Choosing moments to bound the energy of a six-site cluster with 11 bonds in the Hubbard model

The six sites have one orbital each, and the 11 bonds are 1–2–3–4–5, 1–3, 1–4, 2–4, 2–5, 2–6, 3–5 and 3–6. The Hamiltonian is H = −t Σ hᵢⱼ + Σ εᵢnᵢ + U Σ nᵢ↑nᵢ↓, where hᵢⱼ = Σσ (c†ᵢσ cⱼσ + h.c.) hops along a bond. Here t = −1 and U = 3, so energies are in units of |t|. The site energy εᵢ is 3 on sites 1 and 5, and 0 elsewhere.

E₀ is the lowest energy of this finite lattice model with four electrons. Which of 10 families of constraints raise a lower bound on it most cheaply?

Bounds are rounded outwards (lower ones down, upper ones up), and in the table of candidates, shares between 1.5% and 2% are rounded down. Unless stated otherwise, gaps and percentages come from the printed numbers, and those marked ≤ are rounded up.

The one-electron levels are −1.630, −1, −0.480, 1, 3 and 5.110, so four free electrons close a shell below a gap of 0.520, at a total of −5.26. With the interaction, the best determinant found, with Sᶻ = 1, gives E₀ ≤ −3.150911, and a numerical eigenvector of spin 0 over 225 determinants gives E₀ ≤ −3.378437. Their difference, 0.227526, serves as the correlation energy.

A ground state makes the matrix ⟨A†B⟩ positive semidefinite for A, B in any list of operators, and has ⟨A†(Σnᵢ − 4)⟩ = 0, so the least ⟨H⟩ under these conditions is a lower bound. The first list has 1, cᵢσ, nᵢ, nᵢ↑nᵢ↓, cᵢ↑cᵢ↓, the spins Sᵢ and their adjoints. Averaging over spin rotations and the four permutations of the sites that preserve H leaves 62 unknown moments, and the bound is −4.827894. No state has the optimal moments found. They make site 2 empty, single and double with probabilities p₀ = 0.000, p₁ = 1.000 and p₂ = 0.000, for which Cauchy–Schwarz limits √(⟨h₁₂⟩² + ⟨h₂₃⟩² + ⟨h₂₄⟩² + ⟨h₂₅⟩² + ⟨h₂₆⟩²) to √(8p₁)(√p₀ + √p₂) = 0.00, yet they have √(0.189² + 0.481² + 0.727² + 0.189² + 1.117²) = 1.44.

At site 1 the equations of motion are
  [c₁↑, H] = 3c₁↑ + c₂↑ + c₃↑ + c₄↑ + 3n₁↓c₁↑,
  [n₁↓c₁↑, H] = 6n₁↓c₁↑ + (n₁↓c₂↑ − S⁻₁c₂↓ + c†₂↓c₁↑c₁↓) + (n₁↓c₃↑ − S⁻₁c₃↓ + c†₃↓c₁↑c₁↓) + (n₁↓c₄↑ − S⁻₁c₄↓ + c†₄↓c₁↑c₁↓).
They suggest some of these 10 candidates, each taken together with adjoints, spin-rotated images and i ↔ j:
- Hubbard operators: nᵢ↓cᵢ↑ on the 6 sites
- singlet pairs: cᵢ↑cⱼ↓ − cᵢ↓cⱼ↑ on the 11 bonds
- triplet pairs: cᵢ↑cⱼ↑ on the 11 bonds
- spin-dressed electrons: Sᶻᵢcⱼ↑ + S⁻ᵢcⱼ↓ on the 11 bonds
- charge-dressed electrons: nᵢcⱼ↑ on the 11 bonds
- pair-dressed holes: c†ⱼ↓cᵢ↑cᵢ↓ on the 11 bonds
- spin-3/2 operators: S⁺ᵢcⱼ↓ on the 11 bonds
- distant spin dressings: Sᶻᵢcₖ↑ + S⁻ᵢcₖ↓ on the 4 pairs i, k two bonds apart
- four-site density matrices: ρ ⪰ 0 on the 14 connected sets of four
- stationarity conditions: ⟨[H, A†B]⟩ = 0, true of any eigenstate, for A and B of the form cᵢ↑ or nᵢ↓cᵢ↑

Each round tries every candidate left. The table gives the share of the remaining gap that it closes, and in brackets the moments that it adds. Of those that close at least 2% and a third of the round's largest share, the best per added moment is kept. A row ends when its family is kept. We stop after six rounds. Figures for sets whose bounds aren't printed use unrounded values.

candidate | round 1 | round 2 | round 3 | round 4 | round 5 | round 6
Hubbard operators | 65% (22)
singlet pairs | 38% (45) | 6% (36) | 0.1% (36) | 0% (36) | 1% (23) | 2% (8)
triplet pairs | 0% (19) | 0% (19) | 0% (19) | 0% (19) | 0% (6) | 0% (6)
spin-dressed electrons | 0% (107) | 88% (107)
charge-dressed electrons | 54% (100) | 30% (100) | 56% (133) | 58% (141)
pair-dressed holes | 37% (94) | 17% (114) | 45% (137) | 37% (149) | 43% (182)
spin-3/2 operators | 0% (101) | 0% (91) | 4% (11) | 3% (0) | 3% (0) | 1% (0)
distant spin dressings | 0% (32) | 10% (34) | 46% (59)
four-site density matrices | 96% (2984) | 91% (2962) | 91% (2855) | 90% (2802) | 99% (2665) | 99.9% (2486)
stationarity conditions | 0% (26) | 8% (20) | 1.5% (20) | 2% (20) | 2% (20) | 16% (0)

round | added | moments | largest block | seconds for the kept set | E₀ ≥ | gap/correlation energy
1 | Hubbard operators | 84 | 8 | 0.06 | −3.882819 | 222%
2 | spin-dressed electrons | 191 | 17 | 0.08 | −3.436721 | 26%
3 | distant spin dressings | 250 | 22 | 0.1 | −3.410027 | 14%
4 | charge-dressed electrons | 391 | 30 | 0.2 | −3.391641 | 5.8%
5 | pair-dressed holes | 573 | 39 | 0.4 | −3.385996 | 3.3%
6 | four-site density matrices | 3059 | 39 | 27 | −3.378448 | ≤0.01%

The spin-dressed electrons work together with the Hubbard operators: they raise the bound by under 0.001 in round 1, but by 0.446098 in round 2. Once the spin-dressed electrons are in, the gain from four-site density matrices falls from 0.460 to 0.053.

Here are some uncertified moments of the optima found, beside the symmetry-averaged trial state's. Spin correlations are left out where the energy needn't fix them yet.

moment | round 1 | round 2 | round 6 | trial state
⟨n₁⟩ | 0.155 | 0.152 | 0.146 | 0.146
⟨n₂⟩ | 0.954 | 0.951 | 0.948 | 0.948
⟨n₄⟩ | 0.960 | 0.912 | 0.934 | 0.935
⟨n₆⟩ | 0.822 | 0.882 | 0.879 | 0.879
⟨n₁↑n₁↓⟩ | 0.0002 | 0.001 | 0.002 | 0.002
⟨n₂↑n₂↓⟩ | 0.057 | 0.086 | 0.084 | 0.084
⟨n₄↑n₄↓⟩ | 0.014 | 0.023 | 0.035 | 0.035
⟨n₆↑n₆↓⟩ | 0.058 | 0.083 | 0.090 | 0.090
⟨h₁₂⟩ | −0.300 | −0.360 | −0.357 | −0.357
⟨h₁₄⟩ | −0.364 | −0.292 | −0.289 | −0.289
⟨h₂₃⟩ | −0.338 | −0.176 | −0.105 | −0.105
⟨h₂₄⟩ | −0.505 | −0.454 | −0.463 | −0.463
⟨h₂₆⟩ | −1.049 | −1.040 | −1.054 | −1.054
⟨S₁·S₂⟩ | – | −0.019 | −0.036 | −0.036
⟨S₁·S₄⟩ | – | 0.021 | 0.010 | 0.010
⟨S₂·S₃⟩ | – | 0.134 | 0.149 | 0.149
⟨S₂·S₄⟩ | – | −0.169 | −0.384 | −0.385

The mean occupations per one-electron orbital, each rounded on its own, are:

level | round 1 | round 2 | round 6 | trial state
−1.630 | 1.788 | 1.806 | 1.825 | 1.825
−1.000 | 1.123 | 1.039 | 1.000 | 1.000
−0.480 | 1.025 | 1.022 | 1.048 | 1.048
1.000 | 0.060 | 0.117 | 0.107 | 0.107
3.000 | 0.000 | 0.000 | 0.001 | 0.001
5.110 | 0.005 | 0.016 | 0.019 | 0.019

With the multipliers checked in interval arithmetic, the families kept give −3.378448 ≤ E₀ ≤ −3.378437. For other values of U, here is the bracket with the first list and Hubbard operators, and the share of it that one more family closes. Families that would need 1800 moments or more in the original model are left out.

U | −8 | −2 | 1 | 2 | 4 | 8 | 16
E₀ ≤ | −17.924 | −7.896 | −4.158 | −3.718 | −3.135 | −2.653 | −2.353
E₀ ≥ | −18.335 | −8.039 | −4.439 | −4.107 | −3.724 | −3.406 | −3.220
singlet pairs | 0% | 0% | 14% | 6% | 6% | 3% | 2%
triplet pairs | 0% | 0% | 0% | 0% | 0% | 0% | 0%
spin-dressed electrons | 25% | 64% | 76% | 87% | 88% | 88% | 91%
charge-dressed electrons | 76% | 84% | 29% | 31% | 31% | 38% | 49%
pair-dressed holes | 43% | 51% | 31% | 24% | 12% | 6% | 3%
spin-3/2 operators | 0% | 0% | 0% | 0% | 0% | 0% | 0%
distant spin dressings | 3% | 24% | 27% | 18% | 7% | 5% | 5%
stationarity conditions | 12% | 8% | 3% | 5% | 10% | 12% | 8%